Building Bazley's bound for ¹A₁, ³A₁ and ³B₂ in BeHe₂⁶⁺ (isosceles triangle with apex angle 45°, R = 1 bohr)

Two electrons move in the continuum around fixed nuclei: He(1) and He(2) are each a distance R from Be, at an angle of 45°, where R = 1. In atomic units Ĥ = h₁ + h₂ + 1/r₁₂, with h = −∇²/2 − 2/r_He(1) − 4/r_Be − 2/r_He(2). Energies omit the nuclear repulsion, 4/0.7654 + 2·8/1 ≈ 21.226. The point group is C2v, with He(1) at (0, 0.38, −0.46), Be at (0, 0, 0.46) and He(2) at (0, −0.38, −0.46). In each of the sectors ¹A₁ (totally symmetric), ³A₁ and ³B₂ (transforming like y), the levels are E₀ ≤ E₁ ≤ …, with each multiplet counted once. Which configurations carry the lower bound on E₀?

Bounds are rounded outwards (lower ones down, upper ones up). Gaps and percentages come from the printed numbers.

The states of h below −1.59 are counted by the eigenvalues above 1 of its Birman–Schwinger kernel. Expanding that in 1950 Sturmians, with a bound on the rest, shows that eigenvalue number 30 is at most 0.959, so there are only 29: 12×a₁ + 7×b₂ + 7×b₁ + 3×a₂. Gaussian orbitals |i⟩ approximate those, and 4×a₁ + 2×b₂ + 2×b₁ + a₂ more, marked °, allow for correlation. Bounds on their residuals prove h ≥ Σ eᵢ|i⟩⟨i| − 1.59(1 − P), where P projects on all 38. These are the main ones used below, with their radius about the centre of charge, their mean inverse distance from each kind of centre (which shows where they sit) and their e:

orbital | √⟨r²⟩ | ⟨1/r_He(1)⟩ | ⟨1/r_Be⟩ | e
1a₁ | 0.588 | 1.12 | 3.79 | −12.185
2a₁ | 0.759 | 1.98 | 1.47 | −8.432
1b₂ | 0.922 | 1.55 | 1.10 | −6.275
3a₁ | 1.4 | 0.73 | 1.12 | −4.496
4a₁ | 1.3 | 1.03 | 1.05 | −3.988
2b₂ | 1.3 | 1.02 | 1.05 | −3.964
5a₁ | 1.7 | 0.77 | 0.77 | −3.450
3b₂ | 2.0 | 0.68 | 0.61 | −2.955
7a₁ | 2.7 | 0.46 | 0.58 | −2.377
7b₂ | 3.5 | 0.40 | 0.38 | −1.733
13a₁° | 1.7 | 0.99 | 1.55 | −1.132
16a₁° | 1.6 | 1.11 | 2.54 | −0.277
9b₂° | 1.8 | 1.55 | 1.23 | −0.173

Without repulsion a configuration has its bare energy, the sum of its e. A state with an electron outside P is only known to lie above −12.185 − 1.59 = −13.775, a ceiling on every bound from these orbitals. Bazley's projection restores part of the repulsion: by Cauchy–Schwarz, 1/r₁₂ is at least the operator that is (Q r₁₂ Q)⁻¹ on a set Q of configurations and 0 elsewhere, so that replacement lowers every level. A bound is set either by an eigenvalue of the matrix inside Q or by something left outside. Q starts from the lowest configuration. Each later step adds the lowest one outside if that holds the bound down, and otherwise the one that gains most at that step. The first few give a certificate: with their bare energies D on a diagonal and a rounded matrix M ≥ Q r₁₂ Q, completing squares in D + M⁻¹ − x leaves as many negative ones as there are eigenvalues below x. That is done with the exact M⁻¹ and shown rounded, without terms under 0.0005, and rounding M and x can leave it a little below the table's row for the same configurations. The conclusions use each table's last row, and not these short certificates.

¹A₁ has 16·17/2 (a₁⊗a₁) + 9·10/2 (b₂⊗b₂) + 9·10/2 (b₁⊗b₁) + 4·5/2 (a₂⊗a₂) = 236 configurations. From above, 256 correlated Gaussians give −22.1912, which leaves 2.1788 to recover from bare (1a₁)².

added to Q | its bare energy | bound set by | E₀ ≥ | recovered
(1a₁)² | −12.185 − 12.185 = −24.370 | Q's matrix | −22.661 | 78.4%
1a₁ 2a₁ | −12.185 − 8.432 = −20.617 | Q's matrix | −22.607 | 80.9%
1a₁ 3a₁ | −12.185 − 4.496 = −16.681 | Q's matrix | −22.574 | 82.4%
(2a₁)² | −8.432 − 8.432 = −16.864 | Q's matrix | −22.560 | 83.1%
1a₁ 16a₁° | −12.185 − 0.277 = −12.462 | Q's matrix | −22.548 | 83.6%
1a₁ 13a₁° | −12.185 − 1.132 = −13.317 | Q's matrix | −22.534 | 84.3%
1a₁ 7a₁ | −12.185 − 2.377 = −14.562 | Q's matrix | −22.513 | 85.2%
all 236 |  | Q's matrix | −22.362 | 92.2%

For the first three, with x = −22.577:

rows of M | rows of M⁻¹, to four decimals | diagonal of D + M⁻¹ − x
0.586  −0.160  −0.136 | 1.8275  0.2993  0.1691 | 0.0345
−0.160  0.917  0.106 | 0.2993  1.1501  −0.0633 | 3.1101
−0.136  0.106  1.282 | 0.1691  −0.0633  0.8032 | 6.6992

The quadratic form is about 6.699(v₃ + 0.025v₁ − 0.009v₂)² + 3.109(v₂ + 0.097v₁)² + 0.0011v₁². Outside Q nothing is below (2a₁)² at −16.864, so E₀ ≥ −22.577, against the table's −22.574.

³A₁ has 16·15/2 (a₁⊗a₁) + 9·8/2 (b₂⊗b₂) + 9·8/2 (b₁⊗b₁) + 4·3/2 (a₂⊗a₂) = 198 configurations. From above, 256 correlated Gaussians give −19.5785, which leaves 1.0385 to recover from bare 1a₁ 2a₁.

added to Q | its bare energy | bound set by | E₀ ≥ | recovered
1a₁ 2a₁ | −12.185 − 8.432 = −20.617 | Q's matrix | −19.691 | 89.2%
1a₁ 4a₁ | −12.185 − 3.988 = −16.173 | Q's matrix | −19.678 | 90.4%
2a₁ 3a₁ | −8.432 − 4.496 = −12.928 | Q's matrix | −19.668 | 91.4%
2a₁ 13a₁° | −8.432 − 1.132 = −9.564 | Q's matrix | −19.662 | 92.0%
2a₁ 7a₁ | −8.432 − 2.377 = −10.809 | Q's matrix | −19.656 | 92.5%
2a₁ 4a₁ | −8.432 − 3.988 = −12.420 | Q's matrix | −19.650 | 93.1%
1a₁ 5a₁ | −12.185 − 3.450 = −15.635 | Q's matrix | −19.646 | 93.5%
all 198 |  | Q's matrix | −19.603 | 97.6%

For the first three, with x = −19.67:

rows of M | rows of M⁻¹, to four decimals | diagonal of D + M⁻¹ − x
1.081  −0.158  −0.147 | 0.9516  0.1037  0.0839 | 0.0046
−0.158  1.423  0.034 | 0.1037  0.7144  −0.0056 | 4.2114
−0.147  0.034  1.625 | 0.0839  −0.0056  0.6231 | 7.3651

The quadratic form is about 7.365(v₃ + 0.011v₁ − 0.001v₂)² + 4.211(v₂ + 0.025v₁)² + 0.0011v₁². Outside Q nothing is below 1a₁ 3a₁ at −16.681, so E₀ ≥ −19.67, against the table's −19.668.

³B₂ has 16·9 (a₁⊗b₂) + 9·4 (b₁⊗a₂) = 180 configurations. From above, 256 correlated Gaussians give −17.4511, which leaves 1.0089 to recover from bare 1a₁ 1b₂.

added to Q | its bare energy | bound set by | E₀ ≥ | recovered
1a₁ 1b₂ | −12.185 − 6.275 = −18.460 | Q's matrix | −17.567 | 88.5%
1a₁ 3b₂ | −12.185 − 2.955 = −15.140 | Q's matrix | −17.550 | 90.2%
1b₂ 3a₁ | −6.275 − 4.496 = −10.771 | Q's matrix | −17.540 | 91.2%
1a₁ 9b₂° | −12.185 − 0.173 = −12.358 | Q's matrix | −17.533 | 91.9%
1a₁ 7b₂ | −12.185 − 1.733 = −13.918 | Q's matrix | −17.524 | 92.8%
2a₁ 2b₂ | −8.432 − 3.964 = −12.396 | Q's matrix | −17.518 | 93.4%
1a₁ 2b₂ | −12.185 − 3.964 = −16.149 | Q's matrix | −17.514 | 93.8%
all 180 |  | Q's matrix | −17.478 | 97.3%

For the first three, with x = −17.542:

rows of M | rows of M⁻¹, to four decimals | diagonal of D + M⁻¹ − x
1.120  −0.225  −0.150 | 0.9233  0.0994  0.0782 | 0.0053
−0.225  2.050  0.050 | 0.0994  0.4989  −0.0059 | 2.9009
−0.150  0.050  1.707 | 0.0782  −0.0059  0.5929 | 7.3639

The quadratic form is about 7.364(v₃ + 0.011v₁ − 0.001v₂)² + 2.901(v₂ + 0.034v₁)² + 0.0011v₁². Outside Q nothing is below 1a₁ 2b₂ at −16.149, so E₀ ≥ −17.542, against the table's −17.540.

Taking out of the full Q every configuration with an orbital of one symmetry lowers the bounds by:

orbitals | ¹A₁ | ³A₁ | ³B₂
a₁ | 2.008 (to bare (1a₁)²) | 1.014 (to bare 1a₁ 2a₁) | 0.982 (to bare 1a₁ 1b₂)
b₂ | 0.026 | 0.005 | 0.982 (to bare 1a₁ 1b₂)
b₁ | 0.025 | 0.004 | 0.004
a₂ | under 0.001 | under 0.001 | 0.004

The full bounds took 27 s. In the vector that attains each (uncertified), the slack comes from the projected repulsion and from replacing h by e. Those two parts reach from the unrounded bound up to that vector's own true energy, and so need not add up to the gap to the Gaussians' upper bound. That gap is also given relative to the ionization energy (the ion's ground energy, from a separate trial function, less this level's upper bound: −12.179 + 22.191 = 10.012 for ¹A₁, −12.179 + 19.578 = 7.399 for ³A₁, −12.179 + 17.451 = 5.272 for ³B₂).

sector | leading weights | true − projected repulsion | ⟨h₁ + h₂⟩ − bare | gap
¹A₁ | (1a₁)² 0.978, 1a₁ 2a₁ 0.016, 1a₁ 3a₁ 0.0020 | 2.0705 − 1.8980 = 0.1725 | 0.0172 | 0.1708 (1.7%)
³A₁ | 1a₁ 2a₁ 0.997, 1a₁ 4a₁ 0.00097, 1a₁ 3a₁ 0.00030 | 1.0103 − 0.9983 = 0.0120 | 0.0137 | 0.0245 (0.33%)
³B₂ | 1a₁ 1b₂ 0.994, 1a₁ 3b₂ 0.0025, 1a₁ 2b₂ 0.0018 | 0.9760 − 0.9594 = 0.0166 | 0.0125 | 0.0269 (0.51%)